A moment bootstrap for the Hubbard model on the square lattice with diagonal bonds at n = 3/5

Spin-½ electrons move on an infinite two-dimensional lattice. The bond vectors, in the lattice basis, are of two types:
  α (sides): (1,0), (0,1), with t = 1
  β (diagonals): (1,1), (1,−1), with t = −0.3
Each site has eight bonds.

  H = −Σ_bonds t T_ij + Σ_sites U d_i,

with T_ij = Σ_σ (c†_iσ c_jσ + h.c.), n_i = n_i↑ + n_i↓ and d_i = n_i↑ n_i↓. Here U = 4. There are n = 3/5 electrons per site, and e is the ground-state energy per site. Which families of operators raise the lower bound on e most?

Bounds on e are rounded outwards (lower ones down, upper ones up). Gaps and percentages come from the rounded bounds.

For any operators O_a, the matrix ⟨O_a† O_b⟩ is positive semidefinite. The expectation values (moments) of a ground state averaged over the symmetries of H obey this. So the least energy of all symmetric moments that do, and that have the given density, is a lower bound, which a sum of squares certifies. Sites are named by position, so 10 is the site at (1,0). The equation of motion
  [c↑(11), H] = 0.3 [c↑(00) + c↑(02) + c↑(20) + c↑(22)] − [c↑(01) + c↑(10) + c↑(12) + c↑(21)] + 4 n↓(11) c↑(11)
suggests which O to try.

Positive density matrices on single bonds, kept throughout, give e ≥ −2.9391. At that optimum the amplitudes g = ⟨c†_i↑ c_j↑⟩ around a site have Σg² = 8 × 0.2982² ≈ 0.711, above Pauli's limit ⟨n↑⟩(1 − ⟨n↑⟩) = 0.300 × 0.700 ≈ 0.210. Operators are taken from windows: those of radius 0 and 1, counted in bonds, around the sites 00 01 02 10 11 hold 5 and 19 sites. Taking as O every c_i and c†_i in the largest window gives −1.2960. That optimum has Σg² = 4 × 0.1873² + 4 × 0.0844² ≈ 0.169. The site is empty, spin up, spin down or doubly occupied with probabilities 0.400, 0.300, 0.300 and 0, for which Cauchy–Schwarz allows 0.300(√0.400 + √0)² ≈ 0.120, so no state has these moments. Adding b_iσ = (2n_i,−σ − 1)c_iσ gives −1.1727.

Upper bounds come from trial states. Uncorrelated sites, filled at random so as to minimize just the on-site terms, have energy 0. A Hartree–Fock state in a quadrupled cell (local spins up to 0.15, hardly any net spin) gives e ≤ −0.8966. Separate strips holding 3/4 of the bonds, in matrix-product states of bond dimension 120, give e ≤ −0.9133. A gap is the distance from a lower bound to −0.9133, relative to the energy 0.9133 gained over the uncorrelated sites.

Each round now tries every remaining family and keeps the best. One-site operators fill the window of radius 1, and the others that of radius 0, which has 8 bonds. Here a pair i, j is a bond; a triple i, j, k is any three connected sites; l is two bonds from i; ñ_i = n_i − 1; S is the spin. Adjoints and all spin components are included. The 4-site ρ is the density matrix of the sites 00 01 10 11. A ground state also has ⟨[H, O]⟩ = 0, which is tried for number-conserving O of low degree whose equation needs no new moments. Trials above a size limit were skipped. Each entry is the rise of the rounded lower bound, in percent of the distance 0.2594 from −1.1727 to the upper bound, and 0 stands for anything under 0.05.
family | new moments at first | round 1 | round 2 | round 3 | round 4 | round 5 | round 6
{n_i, n_i², S_i, c†_i c_j} | 132 | 0.1 | 0 | 0.1 | 0.1 | 0 | not tried
{c_i c_i, c_i c_j} | 53 | 0 | 0 | 0.1 | 0.1 | 0 | not tried
ñ_i c_j | 103 | 4.1 | 0.8 | 1.4 | 1.0 | kept | kept
S_i c_j | 119 | 14.6 | kept | kept | kept | kept | kept
c†_i c_j c_j | 108 | 0.7 | 0.8 | 1.0 | 0.7 | not tried | not tried
S_i b_j | 119 | 6.9 | 1.5 | 1.5 | kept | kept | kept
c†_i c_j c_k | 814 | 1.3 | 2.2 | kept | kept | kept | kept
ñ_i ñ_j c_k | 570 | 0 | 0 | not tried | not tried | not tried | not tried
c_i c_j c_k | 194 | 0 | 0 | 0.3 | 0.3 | 0 | 0
c†_i c_l | 9 | 0 | 0 | 0 | 0 | 0 | 0
c_i c_l | 6 | 0 | 0 | 0 | 0 | 0 | 0
S_i c_l | 68 | 0 | 0.3 | 0.5 | 0.4 | 0.3 | kept
4-site ρ | 157 | 0.8 | 0.4 | 0.3 | 0.4 | 0.2 | not tried
⟨[H, O]⟩ = 0 | 0 | no equations | no equations | 0.3 | 0.3 | 0.3 | 0.3
Most of what S_i b_j offered in round 1 is also supplied by S_i c_j. Most of what ñ_i c_j offered in round 1 is also supplied by S_i c_j.

In the ladder each row adds to those above it. The last columns are some uncertified means at one optimum. Sums and limits use their unrounded values.
added | moments | largest matrix | seconds for this solve alone | lower bound | gap | d_i | T_ij on α | T_ij on β | S_i·S_j on α | S_i·S_j on β | Σg² | its Cauchy–Schwarz limit
bonds only | 18 | 4 | <0.1 | −2.9391 | 222% | 0.041 | 1.193 | −1.193 | −0.089 | −0.089 | 0.711 | 0.194
c_i | 29 | 19 | <0.1 | −1.2960 | 42% | 0.000 | 0.749 | 0.338 | −0.047 | −0.085 | 0.169 | 0.120
b_i | 51 | 38 | <0.1 | −1.1727 | 28% | 0.008 | 0.645 | 0.146 | −0.188 | −0.307 | 0.109 | 0.154
S_i c_j | 170 | 54 | 0.1 | −1.1349 | 24% | 0.017 | 0.656 | 0.179 | −0.041 | −0.024 | 0.115 | 0.171
c†_i c_j c_k | 982 | 108 | 3 | −1.1291 | 24% | 0.018 | 0.655 | 0.181 | −0.035 | −0.023 | 0.115 | 0.172
S_i b_j | 1392 | 124 | 4 | −1.1252 | 23% | 0.019 | 0.655 | 0.184 | −0.038 | −0.024 | 0.116 | 0.173
ñ_i c_j | 1503 | 140 | 6 | −1.1225 | 23% | 0.019 | 0.655 | 0.185 | −0.037 | −0.023 | 0.116 | 0.173
S_i c_l | 1579 | 144 | 7 | −1.1216 | 23% | 0.019 | 0.655 | 0.188 | −0.038 | −0.023 | 0.116 | 0.173
⟨[H, O]⟩ = 0 | 1579 | 144 | 6 | −1.1207 | 23% | 0.019 | 0.657 | 0.193 | −0.039 | −0.022 | 0.117 | 0.174
A spin with eight neighbours has Σ_j S_i·S_j ≥ −2.5. In the row 'b_i', a site holds a spin with probability 0.585, which allows −1.463, yet the sum is −1.978. The later rows respect this to 0.01.

From the bound −1.1207 after round 6, leaving out c_i costs 0.0950; b_i costs 0.0739; S_i c_j costs 0.0136; c†_i c_j c_k costs 0.0071; S_i b_j costs 0.0030; ñ_i c_j costs 0.0029; S_i c_l costs 0.0011; ⟨[H, O]⟩ = 0 costs 0.0009.

The gap 0.2074 of the best bound splits among the terms of H by the difference of their uncertified means:
term | coefficient per site | mean in the bound | in the best trial state | part of the gap
d_i | 4 | 0.019 | 0.030 | 0.044
T_ij on α bonds | −2 | 0.657 | 0.581 | 0.152
T_ij on β bonds | 0.6 | 0.193 | 0.212 | 0.011

Result: −1.1207 ≤ e ≤ −0.9133, a gap of 23%. The best mean-field energy found, −0.8966, is too high by 0.0167 to 0.2241.